An image state above a dielectric film

A film of thickness d = 2 and permittivity 11/9 lies on a metal, so v = 0.025/z + 0.2475Σ (−0.1)ⁿ⁻¹/(z + 2n) over n ≥ 1. In atomic units H = −½ d²/dz² + V on the continuum z > 0, with a hard wall at 0 and V = −v. Enclose E, the second level.

Bounds are rounded outwards (lower ones down, upper ones up), and coefficients so as to raise the parabola. Gaps and percentages come from the printed numbers.

Near 0, v ≈ 0.025/z + 0.1179, and far out v ≈ 0.25/z − (9/22)/z². Since V ≥ −0.25/z, the Coulomb level with one node, n = 2, gives E ≥ −0.25²/(2·2²) = −1/128. V is concave in z², so it lies below the parabola −0.00692 + 0.0000008357z² that touches at z = 52. Its frequency is ω = √0.0000016714, so E ≤ −0.00692 + 3.5ω ≤ −0.00239.

Some values, each from the unrounded v:
z | z·v | V | parabola
1 | 0.103 | −0.103 | −0.00692
3 | 0.164 | −0.0546 | −0.00691
8 | 0.208 | −0.0260 | −0.00687
20 | 0.231 | −0.0116 | −0.00659
30 | 0.237 | −0.00790 | −0.00617
50 | 0.242 | −0.00484 | −0.00483
80 | 0.245 | −0.00306 | −0.00157
200 | 0.248 | −0.00124 | 0.0265

Temple's E ≥ ⟨H⟩ − variance/(ρ − ⟨H⟩) needs a floor ρ under all but two levels. Counting nodes in a staircase below V gives ρ = −0.00281.

Lehmann's and Ritz's bounds from z (1 + (α − 0.025)z)exp(−αz), with a geometric sequence of α chosen afresh in each row. The moments (uncertified) are Ritz's, and the variance is that of the mixture with the highest Temple bound. Gaps are relative to the binding at the best upper bound.
functions | first α | ratio | ⟨z⟩ | ⟨v⟩ | variance | lower | upper | gap/binding | seconds, given the α
2 | 0.089 | 2 | 32.2 | 0.00995 | 8.6e-7 | −0.00585 | −0.00553 | 0.058 | 0.02
3 | 0.089 | 2 | 32.0 | 0.0101 | 2.0e-7 | −0.005604 | −0.005532 | 0.013 | 0.02
4 | 0.1 | 1.5 | 32.1 | 0.00996 | 3.7e-8 | −0.005552 | −0.005538 | 0.0025 | 0.02
6 | 0.1 | 1.5 | 32.1 | 0.00994 | 5.3e-9 | −0.0055396 | −0.0055385 | 2.0e-4 | 0.03
9 | 0.1 | 1.3 | 32.3 | 0.00991 | 2.1e-11 | −0.0055390029 | −0.0055389959 | 1.3e-6 | 0.04
13 | 0.06 | 1.3 | 32.3 | 0.00991 | 2.8e-13 | −0.005538996843 | −0.005538996768 | 1.4e-8 | 0.05

So −0.005538996843 ≤ E ≤ −0.005538996768. Half of the variance comes from z < 1.7 with two functions, and from z < 77 with 13. Relative to the binding energy, the earlier lower bound falls short of the best upper one by 41% (Coulomb). The state is bound by about 151 meV, 1.7 nm above the wall on average.

Some low levels:
level | parabola | lower | upper
1 | −0.01052 | −0.0166795 | −0.0166794
2 | −0.00239 | −0.0055390 | −0.0055389
3 | −0.001005 | −0.0027404 | −0.0027403
4 | −0.000547 | −0.0016308 | −0.0016307
The first two levels' upper bounds give binding energies in the ratio 3.0, against 4 for 1/z.